Critical couplings of the finite-range well r²(1 − r³), from Birman–Schwinger traces

In the continuum in three dimensions, H = −∇² − g v(r) (ħ = 1, mass ½), with v(r) = r²(1 − r³) for r < 1 and v = 0 beyond. Bound states with ℓ = 0 appear at couplings g₁ < g₂ < …. Bound the first two from the sums Tₙ = Σⱼ gⱼ⁻ⁿ, then repeat for ℓ = 1 and for ℓ = 2.

Bounds are rounded outwards (lower ones down, upper ones up). Percentages come from the printed numbers.

At zero energy the radial function is f, with f″ + 2f′/r = −g v f and f(0) = 1. It joins 1/r at r = 1 when the Jost function D(g) = f(1) + f′(1) vanishes. In f = Σ(−g)ⁿfₙ, with f₀ = 1, the step from v fₙ to fₙ₊₁ turns r^p into r^(p+2)/((p + 2)(p + 3)). With D = Σ(−g)ⁿdₙ, so that dₙ₊₁ = ∫₀¹ r v fₙ dr:

v f₀ = r² − r⁵
f₁ = r⁴/20 − r⁷/56
d₁ = 1/4 − 1/7 = 3/28 ≈ 0.1071429
v f₁ = r⁶/20 − 19r⁹/280 + r¹²/56
f₂ = r⁸/1440 − 19r¹¹/36960 + r¹⁴/11760
d₂ = 1/160 − 19/3080 + 1/784 = 117/86240 ≈ 0.001356679
v f₂ = r¹⁰/1440 − 67r¹³/55440 + 31r¹⁶/51744 − r¹⁹/11760
f₃ = r¹²/224640 − 67r¹⁵/13305600 + 31r¹⁸/17696448 − r²¹/5433120
d₃ = 1/17280 − 67/831600 + 31/931392 − 1/246960 = 2131/325987200 ≈ 6.537066×10⁻⁶
d₄ ≈ 1.655644×10⁻⁸

Decimals are shown rounded, and later steps use unrounded values. D is the determinant Π(1 − g/gⱼ) of a positive kernel, so T₁ = d₁, T₂ = d₁T₁ − 2d₂, and so on by Newton's identities:

T₂ = 9/784 − 117/43120 = 27/3080 ≈ 0.0087662338
T₃ = 81/86240 − 351/2414720 + 2131/108662400 = 41/50400 ≈ 0.00081349206
T₄ = 41/470400 − 3159/265619200 + 2131/3042547200 − 2737309/41333003712000 = 23097/304304000 ≈ 0.000075901073

Positivity means Tₙ^(−1/n) < g₁ < Tₙ₋₁/Tₙ. By Bonferroni's inequalities, the first zero of D cut off at order n is a lower bound for odd n and an upper one for even n. A validated node count gives 10.7137411 < g₁ < 10.7137412, and brackets give each printed bound's relative error, from the middle of that interval.

n | Tₙ^(−1/n) | Tₙ₋₁/Tₙ | zero at order n
1 | 9.3 (13%) | none | 9.3 (13%)
2 | 10.680 (0.31%) | 12.3 (15%) | 10.82 (0.99%)
3 | 10.7122 (0.014%) | 10.777 (0.59%) | 10.7110 (0.026%)
4 | 10.713663 (0.00073%) | 10.7178 (0.038%) | 10.713787 (0.00043%)

Four traces also define a 2×2 Ritz problem, (T₁ − gT₂)(T₃ − gT₄) = (T₂ − gT₃)², or g² − 278.2703g + 2866.948 = 0. Its roots G₁ ≈ 10.71536 and G₂ ≈ 267.55 give g₁ ≤ 10.7154, 2.4 times closer than T₃/T₄, and g₂ ≤ 268. Taking G₂⁻⁴ ≈ 1.95×10⁻¹⁰ out of T₄ raises that trace's bound from 10.713663 to g₁ ≥ 10.713670, which removes 9.0% of its error. Taking G₁⁻² ≈ 0.0087094 out of T₂ gives g₂ ≥ 132, which is 10% below the node count's g₂ ≈ 146.78.

For ℓ = 1, the divisor is (p + 2)(p + 5) and D = f(1) + f′(1)/3:
v f₀ = r² − r⁵
f₁ = r⁴/28 − r⁷/70
d₁ = 1/12 − 1/21 = 1/28 ≈ 0.03571429
v f₁ = r⁶/28 − r⁹/20 + r¹²/70
f₂ = r⁸/2464 − r¹¹/3080 + r¹⁴/16660
d₂ = 1/672 − 1/660 + 1/2940 = 27/86240 ≈ 0.0003130798
v f₂ = r¹⁰/2464 − 9r¹³/12320 + 141r¹⁶/366520 − r¹⁹/16660
f₃ = r¹²/443520 − r¹⁵/369600 + 47r¹⁸/46181520 − r²¹/8396640
d₃ = 1/88704 − 1/61600 + 47/6597360 − 1/1049580 = 2237/1847260800 ≈ 1.210982×10⁻⁶
d₄ ≈ 2.624219×10⁻⁹
T₂ = 1/784 − 27/43120 = 1/1540 ≈ 0.0006493506
T₃ = 1/43120 − 27/2414720 + 2237/615753600 = 43/2748900 ≈ 0.00001564262
T₄ = 43/76969200 − 27/132809600 + 2237/51723302400 − 113473/10810170201600 = 12487/32173125600 ≈ 3.881190×10⁻⁷
Then g² − (46795815/92657)g + 18682.04 = 0, so 40.064 ≤ g₁ ≤ 40.19 and, from T₂, 181 ≤ g₂ ≤ 465.

For ℓ = 2, the divisor is (p + 2)(p + 7) and D = f(1) + f′(1)/5:
v f₀ = r² − r⁵
f₁ = r⁴/36 − r⁷/84
d₁ = 1/20 − 1/35 = 3/140 ≈ 0.02142857
v f₁ = r⁶/36 − 5r⁹/126 + r¹²/84
f₂ = r⁸/3744 − 5r¹¹/22176 + r¹⁴/22344
d₂ = 1/1440 − 1/1386 + 1/5880 = 37/258720 ≈ 0.0001430118
d₃ ≈ 4.603105×10⁻⁷, d₄ ≈ 8.691465×10⁻¹⁰
T₂ = 9/19600 − 37/129360 = 1/5775 ≈ 0.0001731602
T₃ = 1/269500 − 37/12073600 + 111191/80518838400 = 757/373464000 ≈ 2.026969×10⁻⁶
T₄ ≈ 4.343505×10⁻⁸ − 2.476394×10⁻⁸ + 9.863796×10⁻⁹ − 3.476586×10⁻⁹ ≈ 2.505832×10⁻⁸
Then g² − 806.8283g + 58354.10 = 0, so 79.48 ≤ g₁ ≤ 80.33 and, from T₂, 234 ≤ g₂ ≤ 727.

In these two cases node counts give g₁ ≈ 40.077 and 79.591, and g₂ ≈ 216.02 and 294.69, so g₂/g₁ goes from 13.7 to 5.39 and 3.70. Bargmann's 1/T₁ now falls short of g₁ by 30% and 41%, and T₂^(−1/2) by 2.1% and 4.5%. Since 80.33 < 132, the first ℓ = 2 level binds before the second ℓ = 0 level.